How strongly is ⁶³Cu⁺–⁸⁴Kr bound?

Let ρ = r/(2.4 Å) > 0 be the scaled separation in ⁶³Cu⁺–⁸⁴Kr, and u = 1/ρ. At rotational quantum number J, in cm⁻¹,

H = −B d²/dρ² + BJ(J + 1)u² + V, B = 0.08139, V = −4820u⁴ + 9460u⁶ − 78300u⁸ + 131840u¹⁰ − 81120u¹² + 17660u¹⁴.

B belongs to the reduced mass 35.96 daltons. V was fitted to counterpoise-corrected CCSD(T) energies in a diffuse triple-zeta basis from 2.0 to 7.3 Å (rms error 0.3% of the depth), so its coefficients are not the true long-range constants. The rounded numbers define H, whose continuum starts at 0.

Bound the lowest energy E at J = 0, and find the highest J at which H has a negative eigenvalue. All claims are about this model, not about experiment.

Bounds, including the tabulated min U and any figure marked "at least" or "at most", are rounded outwards (lower ones down, upper ones up). The percentages below come from the printed numbers.

V is lowest at u = 0.9839 (r = 2.439 Å), so E ≥ −5305.99. The harmonic quantum there is 172.3. For any W(u), H = B(−d/dρ + W)(d/dρ + W) + U at J = 0, with U = V − 0.08139(W² + u² dW/du), so E ≥ min U. The wall 17660u¹⁴ keeps U bounded below only if W has degree at most 7, with a top coefficient of at most 466 in size. With a constant and one power, the bounds and their slack (the distance to the best upper bound below, −5220.2628) are:

W | min U | slack/zero-point energy (85.7)
254 − 260u | −5286 | 77%
254 − 264u² | −5266 | 53%
253 − 267u³ | −5246 | 30%
235.1 − 252.5u⁴ | −5231 | 13%
166 − 180u⁵ | −5241 | 24%
118 − 131u⁶ | −5250 | 35%
85 − 95u⁷ | −5260 | 46%

The best of these has U ≈ −4498.59 + 4843.07u⁴ + 82.20u⁵ + 9460.00u⁶ − 83489.12u⁸ + 131840.00u¹⁰ − 81120.00u¹² + 17660.00u¹⁴, with minima −4498.6 at u = 0, −5230.6 at u = 0.98 and −5230.4 at u = 1.22. Each row below adds the power for which the search found the highest bound (the time is for its last solution alone):

added | W | min U | slack | time
u⁷ | 253.435 − 286.4u⁴ + 14.5u⁷ | −5227.7 | 8.7% | 200 ms
u | 98.1424 + 328.0399u − 555.915u⁴ + 109.9253u⁷ | −5220.277 | 0.017% | 600 ms
u⁶ | 3.322 + 514.47084u − 826.6127u⁴ + 357.4199u⁶ − 68.4102u⁷ | −5220.2698 | 0.0082% | 200 ms

From above, ρ^1089 exp(−1069ρ) has ⟨uⁿ⟩ = 2138ⁿ(2178 − n)!/2178!. Its kinetic energy is 42.7236 and ⟨V⟩ = −4487.9022 + 8522.8259 − 68383.2916 + 111823.1057 − 66943.6688 + 14205.9838, so E ≤ −5220.223. With the same exponential, Ritz's method gives −5220.2626 with ρ^1088 to ρ^1091 and −5220.2628 with ρ^1086 to ρ^1095. The dissociation energy of ⁶³Cu⁺–⁸⁴Kr thus lies in [5220.2628, 5220.2698] cm⁻¹, at least 98.3% of the well's depth. The harmonic level, min V plus half the quantum or −5219.84, is too high by at least 0.42.

Rotation unbinds the pair once 0.08139J(J + 1) + U/u² ≥ 0 everywhere. With W = 0, V/u² ≥ −5865.488, which rules out J ≥ 268. With W = 224.1u − 295.7u⁴,

U/u² ≈ −4105.7112 − 4820.0000u² + 10883.1078u³ + 9460.0000u⁴ − 85416.6187u⁶ + 131840.0000u⁸ − 81120.0000u¹⁰ + 17660.0000u¹² ≥ −5810.6770,

and 0.08139·267·268 = 5823.94284 rules out J ≥ 267. At J = 266, 60 powers of ρ give an energy of at most −13.0. So the last bound rotational level of ⁶³Cu⁺–⁸⁴Kr has J = 266.

Gaps and ratios use the printed bounds unless stated. Intermediate decimals and uncertified values are each rounded from full precision, but the harmonic level uses the printed min V and quantum. The final lower bound is that of the W with 5 adjustable terms.